Γ₈⊗(e + t₂) Jahn–Teller model: bounds on ⟨N⟩

An electronic quartet is coupled to five degenerate vibrations aᵢ through Hermitian 4×4 matrices with ΓᵢΓₖ + ΓₖΓᵢ = 2δᵢₖ. Their number of quanta, N = Σaᵢ†aᵢ, has no cut-off, and in units of one quantum
H = N + 1.5ΣᵢΓᵢ(aᵢ + aᵢ†).
Enclose ⟨N⟩ in the lowest of the states that H connects to a state of one quantum that ΣΓᵢaᵢ annihilates.

Bounds are rounded outwards (lower ones down, upper ones up), and pivots are rounded down. Widths come from the printed numbers.

With A = ΣΓᵢaᵢ, anticommutation gives AA† + A†A = 2N + 5. So repeated A† generates a chain from N = 1, along which A†A takes the values 0, 7, 2, 9, 4, …. In this chain d(n) = ⟨n|H|n⟩ and β(n) = ⟨n−1|H|n⟩², counting sites from 0.
d(2j) = 2j + 1, β(2j) = 2.25(2j).
d(2j+1) = 2j + 2, β(2j+1) = 2.25(2j+7).
Thus d = 1, 2, 3, 4, 5, 6, 7, 8, … and β = 0, 15.75, 4.5, 20.25, 9, 24.75, 13.5, 29.25, ….

The lowest state is a trial state for H + εN, whose lowest level therefore obeys E(ε) ≤ E(0) + ε⟨N⟩. So E(0) is needed from above, and E(±ε) from below. The state ψ = (183, −200, 159, −129, 78, −52, 26, −15, 7, −3, 1) has Σψ² = 125159 and Σdψ² = 33489 + 80000 + 75843 + 66564 + 30420 + 16224 + 4732 + 1800 + 441 + 90 + 11 = 309614, and the links subtract 2(36600√15.75 + 31800√4.5 + 20511√20.25 + 10062√9 + 4056√24.75 + 1352√13.5 + 390√29.25 + 105√18 + 21√33.75 + 3√22.5) ≥ 726064, so ⟨H⟩ ≤ (309614 − 726064)/125159 ≤ −3.3273. Its own value of N, (33489 + 80000 + 75843 + 66564 + 30420 + 16224 + 4732 + 1800 + 441 + 90 + 11)/125159 ≈ 2.47, is no bound.

For ε = 0.05, d(2j) = 2.1j + 1.05 and d(2j+1) = 2.1j + 2.1. For any weight q > 0, a link can lower the energy by at most qψ(n)² + (β/q)ψ(n−1)², by a completed square. So H ≥ diag R, with R(n) = d(n) − q(n) − β(n+1)/q(n+1) and q(0) = 0. The weights q(2j) = 0.75(2j) and q(2j+1) = 0.5(2j+7) give
R(2j) = 2.1j + 1.05 − 0.75(2j) − 4.5 = 0.6j − 3.45,
R(2j+1) = 2.1j + 2.1 − 0.5(2j+7) − 3 = 1.1j − 4.4.
Beyond site 10, R(n) ≥ R(12) = 0.15 ≥ x = −3.2071, so there the pivots of H − x, eliminated inwards by p(n) = d(n) − x − β(n+1)/p(n+1), are at least q(n). From q(11) = 8.5, rounding down:
p(10): 14.7571 − 38.25/8.5 → 10.2571
p(9): 13.7071 − 22.5/10.2571 → 11.5134
p(8): 12.6571 − 33.75/11.5134 → 9.7257
p(7): 11.6071 − 18/9.7257 → 9.7563
p(6): 10.5571 − 29.25/9.7563 → 7.559
p(5): 9.5071 − 13.5/7.559 → 7.7211
p(4): 8.4571 − 24.75/7.7211 → 5.2515
p(3): 7.4071 − 9/5.2515 → 5.6933
p(2): 6.3571 − 20.25/5.6933 → 2.8002
p(1): 5.3071 − 4.5/2.8002 → 3.7
p(0): 4.2571 − 15.75/3.7 → 0.0003
All are positive, so E(0.05) ≥ −3.2071.

For ε = −0.05, d(2j) = 1.9j + 0.95 and d(2j+1) = 1.9j + 1.9. The same q gives R(2j) = 0.4j − 3.55 and R(2j+1) = 0.9j − 4.6. Beyond site 10, R(n) ≥ R(12) = −1.15 ≥ x = −3.4548, and from q(11) = 8.5:
p(10): 13.9048 − 38.25/8.5 → 9.4048
p(9): 12.9548 − 22.5/9.4048 → 10.5624
p(8): 12.0048 − 33.75/10.5624 → 8.8095
p(7): 11.0548 − 18/8.8095 → 9.0115
p(6): 10.1048 − 29.25/9.0115 → 6.8589
p(5): 9.1548 − 13.5/6.8589 → 7.1865
p(4): 8.2048 − 24.75/7.1865 → 4.7608
p(3): 7.2548 − 9/4.7608 → 5.3643
p(2): 6.3048 − 20.25/5.3643 → 2.5298
p(1): 5.3548 − 4.5/2.5298 → 3.576
p(0): 4.4048 − 15.75/3.576 → 0.0004
So E(−0.05) ≥ −3.4548.

Hence ⟨N⟩ ≥ (−3.2071 + 3.3273)/0.05 = 2.404 and ⟨N⟩ ≤ (−3.3273 + 3.4548)/0.05 = 2.55. With more digits in the energies, and ⟨N⟩ ≈ 2.47 as the scale:
last site kept | ε | lower | upper | width/⟨N⟩
5 | ±0.1 | 1.85 | 3.37 | 0.62
5 | ±0.01 | −3.6 | 8.7 | 5.0
5 | ±0.001 | −59 | 64 | 50
10 | ±0.1 | 2.35 | 2.63 | 0.11
10 | ±0.01 | 2.453 | 2.494 | 0.017
10 | ±0.001 | 2.40 | 2.55 | 0.061
17 | ±0.1 | 2.35 | 2.63 | 0.11
17 | ±0.01 | 2.459 | 2.486 | 0.011
17 | ±0.001 | 2.4713 | 2.4740 | 0.0011

The curvature −E″(0) ≈ 2.6 adds about 2.6|ε| to the width at small ε, while errors in the energies are divided by |ε|. From the row with last site 17 and ε = ±0.001, 2.4713 ≤ ⟨N⟩ ≤ 2.4740.